Six quantum particles joined as a network of 6 bonds: bounds from springs

Six distinguishable particles of mass 1 move in the two-dimensional continuum at zero total momentum. They are bonded along 15, 16, 24, 25, 34, 35, and H = Σpᵢ²/2mᵢ + Σ_bonds v(r), with ħ = 1. Bound the ground-state energy E for v = −1/√r and v = r³.

Bounds are rounded outwards (lower ones down, upper ones up), and the constants in their formulas in the safe direction. Percentages come from the printed numbers.

If the kinetic energy is at least Σap², with each p conjugate to its bond, then E is at least the sum of the lowest levels e(a) of ap² + v. The naive split divides each particle's 1/2m equally among its bonds. Any springs kr²/2 on the bonds give a split that wastes nothing: if their ground state has ⟨r²⟩ = D on a bond, then a = kD²/2 and p = Σₗ⟨rₗ·r⟩pₗ/⟨r²⟩ (optimized Hall–Post). In the tables D, a and e are rounded down in turn, and sums count each bond of a row. For k = 1 the normal modes' z = ω² solve (z − 2)²(z − 3)(z² − 5z + 2) = 0, and are 0.438, 2, 2, 3, 4.56, so Σω = ΣD ≈ 7.358.
bonds | naive a | D | a
15 | 1/4 + 1/6 = 5/12 | 1.258858 | 0.792361
16 | 1/4 + 1/2 = 3/4 | 1.355833 | 0.919141
24, 34 | 1/4 + 1/4 = 1/2 | 1.205227 | 0.726286
25, 35 | 1/4 + 1/6 = 5/12 | 1.166632 | 0.680515

For v = −1/√r, scaling gives e(a) ≥ −0.645655/a^(1/3). The best springs obey k ∝ 1/D^(5/4), solved by iteration (0.05 s) and rounded.
bond | naive e | e at k = 1 | tuned k | D | a | e
15 | −0.8645 | −0.69774 | 0.81 | 1.39576 | 0.78899 | −0.69874
16 | −0.7107 | −0.66406 | 0.64 | 1.68356 | 0.90699 | −0.66702
24 (×2) | −0.8135 | −0.71829 | 0.94 | 1.23709 | 0.71928 | −0.72062
25 (×2) | −0.8645 | −0.73405 | 1 | 1.17764 | 0.69341 | −0.72947
Summing over bonds gives E ≥ −4.9312 (naive), −4.26648 (k = 1) and −4.26594 (tuned k). Parabolas α + 0.0913 kr²/2 that touch v lie above it, so envelope theory gives Σα + Σω ≤ −5.2032 + 6.8891 × √0.0913, and E ≤ −3.1215. A Gaussian with variances sD has ⟨H⟩ ≤ 1.7223/s − 5.7851/s^(1/4), so E ≤ −4.0934 at s = 1.26. Write it as exp(−ρ²/4s). Any function of this hyperradius ρ sees at most −0.68892∇² − 9.9548/√ρ in 10 dimensions, the operator that reproduces those terms, so E ≤ −4.1332. A sum of 50 Gaussians reaches −4.2211 (12 s).
Thus −4.26594 ≤ E ≤ −4.2211. Relative to the best upper bound, the three splits fall short by 17%, 1.1% and 1.1%, and the envelope misses by 26%. Tuning the springs closes 1% of the gap left at k = 1.

For v = r³, scaling gives e(a) ≥ 2.18746 a^(3/5). The best springs obey k ∝ √D, solved by iteration (0.05 s) and rounded.
bond | naive e | e at k = 1 | tuned k | D | a | e
15 | 1.293 | 1.902365 | 0.97 | 1.278700 | 0.793010 | 1.903300
16 | 1.840 | 2.079550 | 1 | 1.356944 | 0.920648 | 2.081595
24 (×2) | 1.443 | 1.805530 | 0.95 | 1.237554 | 0.727481 | 1.807311
25 (×2) | 1.293 | 1.736371 | 0.94 | 1.201413 | 0.678394 | 1.733122
Summing over bonds gives E ≥ 8.605 (naive), 11.065717 (k = 1) and 11.065761 (tuned k). Parabolas α + 2.73 kr²/2 that touch v lie below it, so envelope theory gives Σα + Σω ≥ −1.993 + 7.207 × √2.73, and E ≥ 9.914. A Gaussian with variances sD has ⟨H⟩ ≤ 1.8019/s + 31.636 s^(3/2), so E ≤ 11.1122 at s = 0.27. Functions of its hyperradius see at most −0.72076∇² + 0.93246 ρ³ in 10 dimensions, so E ≤ 11.0967. A sum of 50 Gaussians reaches 11.0743 (7.7 s).
Thus 11.065761 ≤ E ≤ 11.0743. Relative to the best upper bound, the three splits fall short by 22%, 0.078% and 0.077%, and the envelope misses by 10%. Tuning the springs closes under 1% of the gap left at k = 1.